A nuclear rotor with two frozen quasiparticles at spin 7: bounds from sums of squares

A rigid core with rotational constants a_k = 1, 4, 4 carries a fixed angular momentum j = (11/2, 0, 9/2). Its energy is Σ a_k (S_k − j_k)², less the constant 111.25. On the 15 states of S = 7, with [S_x, S_y] = iS_z,
H = S_x² + 4 S_y² + 4 S_z² − 11 S_x − 36 S_z.
Bound the lowest eigenvalue E.

Bounds are rounded outwards (lower ones down, upper ones up). Gaps and percentages come from the printed numbers, unless stated otherwise.

A coherent state along the unit vector n has ⟨S_x²⟩ = 45.5 n_x² + 3.5, so ⟨H⟩ = 45.5 n_x² + 182 n_y² + 182 n_z² − 77 n_x − 252 n_z + 31.5. At n = (√0.5511, 0, 0.67), E ≤ −87.726. At the unrounded minimum the curvatures of ⟨H⟩/S are 36.34 and 53.80, so harmonic fluctuations would lower its −87.7271 by (√53.80 − √36.34)²/4, to −88.1539 (uncertified). With m the projection on the unrounded best n, the states m = 6 and 5 lie 45.1 and 88.2 above m = 7, and |⟨7|H|5⟩| ≈ 6.41. Mixing m ≥ 5 gives E ≤ −88.1968, m ≥ 3 gives E ≤ −88.2252 and m ≥ −1 gives E ≤ −88.2276.

Berezin–Lieb. H is an integral over coherent-state projectors, which resolve the identity, of a function found by S_x → 8 n_x and S_x² → 8·8.5 n_x² − 4. So E is at least that function's minimum on the sphere. The function is 68 n_x² + 272 n_y² + 272 n_z² − 88 n_x − 288 n_z − 36. Adding −14.96 (n² − 1) and completing squares, E ≥ −36 + 14.96 − 44²/53.04 − 144²/257.04 ≥ −138.214.

Real squares. Adding −0.07 times the Casimir S_x² + S_y² + S_z² = 56 gives H − 3.92 = 0.93 S_x² + 3.93 S_y² + 3.93 S_z² − 11 S_x − 36 S_z. Completing each square, E ≥ 3.92 − 5.5²/0.93 − 18²/3.93 ≥ −111.050. Equality would need the sharp values S_x ≈ 5.91, S_y = 0 and S_z ≈ 4.58, against ΔS_y ΔS_z ≥ |⟨S_x⟩|/2 ≈ 2.955.

Complex squares are positive too, and bring in the commutators:
A = 0.735 S_x + 0.626 iS_y − 3.771, A†A = 0.540225 S_x² + 0.391876 S_y² − 5.54337 S_x − 0.46011 S_z + 14.220441,
B = 3.735 S_z − 3.458 iS_y − 17.687, B†B = 11.957764 S_y² + 13.950225 S_z² − 12.91563 S_x − 132.12189 S_z + 312.829969.
With −0.265 times the Casimir,
H − 14.84 = 0.735 S_x² + 3.735 S_y² + 3.735 S_z² − 11 S_x − 36 S_z = A†A/0.735 + B†B/3.735 + r S_y² − 3.771²/0.735 − 17.687²/3.735,
where r = 3.735 − 0.626²/0.735 − 3.458²/3.735 ≈ 0.00029 > 0. So E ≥ 14.84 − 3.771²/0.735 − 17.687²/3.735 ≥ −88.264.

Diagonalization gives E ≤ −88.227666, which is about 0.501 below the best coherent state's −87.7271. Gaps are shares of that 0.501. The ground state's unrounded moments give ⟨A†A/0.735⟩ ≈ 0.025, ⟨B†B/3.735⟩ ≈ 0.011 and ⟨r S_y²⟩ ≈ 0.00082. The harmonic estimate is too high by 15%. The best sums of squares of polynomials of degree d in the spin give these bounds, beside the (uncertified) moments of their dual solutions. Each row has its own certificate, which isn't printed, so d = 1 can beat the rounded squares above.
d | operators | E ≥ | gap | ⟨S_x²⟩ | ⟨S_y²⟩ | ⟨S_z²⟩ | ⟨S_x⟩ | ⟨S_z⟩ | time
1 | 4 | −88.263036 | 7.1% | 28.41 | 2.78 | 24.81 | 5.14 | 4.74 | 20 ms
2 | 9 | −88.227681 | 0.0030% | 28.45 | 2.82 | 24.73 | 5.14 | 4.73 | 50 ms
exact | – | −88.227667 | – | 28.45 | 2.82 | 24.73 | 5.14 | 4.73 | –

For other spins, with the linear terms multiplied by S/7, the energy, that scale and each method's gap are below. The row S = 7 uses the figures above, and the others unrounded ones.
S | E ≤ | scale | Berezin–Lieb | real squares | d = 1 | d = 2
7/2 | −16.481 | 0.319 | 8250% | 3476% | 19% | 0.016%
7 | −88.227 | 0.501 | 9977% | 4555% | 7.1% | 0.0030%
14 | −398.599 | 0.882 | 11032% | 5248% | 3.3% | ≤0.01%
28 | −1686.762 | 1.66 | 11587% | 5628% | 1.6% | ≤0.01%